Weighted clusters for a Kitaev-type model in a field on a three-coordinated hexagonal net, K = (−1, −1, −1), h = 0.4

Spins 1/2 with Pauli matrices σ = (X, Y, Z) sit on an infinite three-coordinated hexagonal net. Its 3D cell has twelve sites (A1 to A12), and A9(1,0,0) is A9 shifted by (1,0,0) cells. Each cell's 18 bonds form three symmetry classes:
class 1, K₁ = −1: x-bonds A1–A9(1,0,0), A2–A5, A3–A10, A4–A6, A7–A8(−1,−1,0), A11–A12 (making dimers)
class 2, K₂ = −1: y-bonds A1–A2, A3–A11, A4–A8; z-bonds A5–A9, A6–A7, A10–A12(0,−1,0) (making dimers)
class 3, K₃ = −1: y-bonds A5–A6(0,2,0), A7–A12(1,−1,1), A9–A10(1,2,0); z-bonds A1–A3, A2–A4, A8–A11(0,0,1) (making dimers)
H = Σ K σᵞᵢσᵞⱼ − h Σ (Xᵢ + Yᵢ + Zᵢ) counts each bond once, with h = 0.4. Here γ is the bond's own axis. Bound the ground-state energy per site, e.

Bounds are rounded outwards (lower ones down, upper ones up), and the levels in the term-by-term sum down. Gaps and percentages come from the printed numbers.

Let k₁, k₂, k₃ be the means of ⟨σᵞσᵞ⟩ over each class and m that of ⟨X + Y + Z⟩ over the sites. Then e = −0.5 k₁ − 0.5 k₂ − 0.5 k₃ − 0.4 m. A symmetry that permutes the bonds' axes permutes X, Y and Z with them, by a rotation that includes time reversal if the permutation is odd. One bond is diagonal in Bell states, with levels 1, 1, −1, −1. X + Y + Z is ±√3. Term by term, e ≥ −(3/2) × 1 − 0.6929 = −2.1929.

Any state bounds e from above. These repeat a unit along the given cell vectors, perhaps with commuting or disjoint gates on top, so that interval arithmetic can evaluate them on the infinite lattice.
optimized unit | repeated by | e ≤
twelve unentangled spins | (1,0,0) (0,1,0) (0,0,1) | −1.1928
twelve spins with 18 commuting gates exp(−iθSᶻSᶻ), one a bond, in local axes | (1,0,0) (0,1,0) (0,0,1) | −1.3052
one 12-site cluster | (1,0,0) (0,1,0) (0,0,1) | −1.2712
one 12-site cluster joined by three 4-site gates | (1,0,0) (0,1,0) (0,0,1) | −1.3075

For Anderson's cluster bound, spread one cell's total couplings, −6 for k₁, −6 for k₂, −6 for k₃ and −4.8 for m, over the matching terms in a cluster, to make an operator W. Averaged over its symmetry copies, ⟨W⟩ = 12e in the ground state, so e ≥ λ/12 for its lowest eigenvalue λ. The weights can be tuned, and other terms added with weights that cancel over equivalent places, since neither changes that average. These are four of 28 clusters tried with tuned weights, each the best trade-off of bound and simplicity in its size range, except II, picked as a weaker contrast:
I, a class-3 bond with its four neighbours: A5, A6(0,2,0), A9, A7(0,2,0), A2, A4(0,2,0)
II, a class-2 bond with two of its four neighbours and two further sites: A1, A2, A3, A4, A6, A10
III, A1 with its three neighbours and four further sites: A1, A2, A9(1,0,0), A3, A5, A5(1,0,0), A11, A10(2,2,0)
IV, a class-1 bond with its four neighbours and four further sites: A1, A9(1,0,0), A2, A5(1,0,0), A3, A10(2,2,0), A5, A2(1,0,0), A4, A6(1,2,0)

The table has certified lower bounds on e, with the number of free weights in brackets. The gap is from a row's best bound to the best trial state's energy, relative to that energy's magnitude, 1.3075.
cluster | sites | bonds by class | equal weights | tuned weights | added one- and two-site terms | added three-site terms | gap | seconds
I | 6 | 2+2+1 | −1.4342 | −1.4301 (2) | −1.3287 (14) | none free | 1.6% | 0.3
II | 6 | 2+1+2 | −1.5703 | −1.5668 (2) | −1.4408 (14) | none free | 10% | 0.3
III | 8 | 2+3+2 | −1.4882 | −1.4175 (11) | −1.3231 (139) | not run | 1.2% | 19
IV | 10 | 3+2+4 | −1.4182 | −1.3967 (6) | not run | not run | 6.8% | 4
On III, tuned weights close 39% of the gap from −1.4882 and added one- and two-site terms 52%.

Number the sites of IV from 1 to 10. Each row's terms share its weight evenly.
for | terms | equal weight | mean in a ground state of that W | tuned weight
k₁ | 1–2 | −2 | 0.386 | −4.1
k₁ | 3–7, 4–8 | −4 | 0.604 | −1.9
k₂ | 1–3, 2–4 | −6 | 0.550 | −6
k₃ | 1–5, 2–6 | −3 | 0.579 | −4
k₃ | 3–9, 4–10 | −3 | 0.470 | −2
m | 1, 2 | −0.96 | 1.460 | −2.6
m | 3, 4 | −0.96 | 1.491 | −0.6
m | 5, 6 | −0.96 | 1.573 | −0.9
m | 7, 8 | −0.96 | 1.542 | −0.3
m | 9, 10 | −0.96 | 1.625 | −0.4
Equal weights let k₁ be 0.386 on 1–2 but 0.604 on the equivalent 3–7. Tuning gives these two terms the weights −4.1 and −0.95, and both means become 0.505 in a mixture of the tuned W's lowest states. With these rounded weights, interval Cholesky factorization proves W ≥ −16.7606, so e ≥ −1.3968. The table's −1.3967 comes from a separate certificate, with the weights tuned to seven decimals.

The best lower bound is the table's entry for III with added one- and two-site terms, whose certificate isn't printed. So −1.3231 ≤ e ≤ −1.3075, which is 0.1147 to 0.1303 below the unentangled state's −1.1928. Diagonalizing 12 sites with periods (1,0,0) (0,1,0) (0,0,1) gives an uncertified −1.3173.
uncertified mean | optimum of cluster III | best trial state | difference × coefficient in e
k₁ | 0.4708 | 0.4498 | 0.0105
k₂ | 0.4717 | 0.4505 | 0.0106
k₃ | 0.4692 | 0.4443 | 0.0125
m | 1.5431 | 1.5881 | −0.0180
The last column adds up to 0.0156, which is cluster III's gap.

Retuning cluster III, without added terms, at other values of h gives these bounds, beside its uncertified means:
h | e ≥ | k₁ | k₂ | k₃ | m
0 | −0.8637 | 0.57 | 0.56 | 0.60 | −0.01
0.2 | −1.1160 | 0.54 | 0.53 | 0.58 | 1.45
0.6 | −1.7329 | 0.52 | 0.49 | 0.53 | 1.60
0.8 | −2.0561 | 0.51 | 0.48 | 0.51 | 1.63
1.2 | −2.7162 | 0.49 | 0.46 | 0.49 | 1.67
Used as a trial state at another h, the original ground state has energy e + (−m)(h − 0.4), which can't be below that row's bound. Since e ≤ −1.3075, h = 0 gives m ≥ (−0.8637 + 1.3075)/0.4 ≥ 1.109.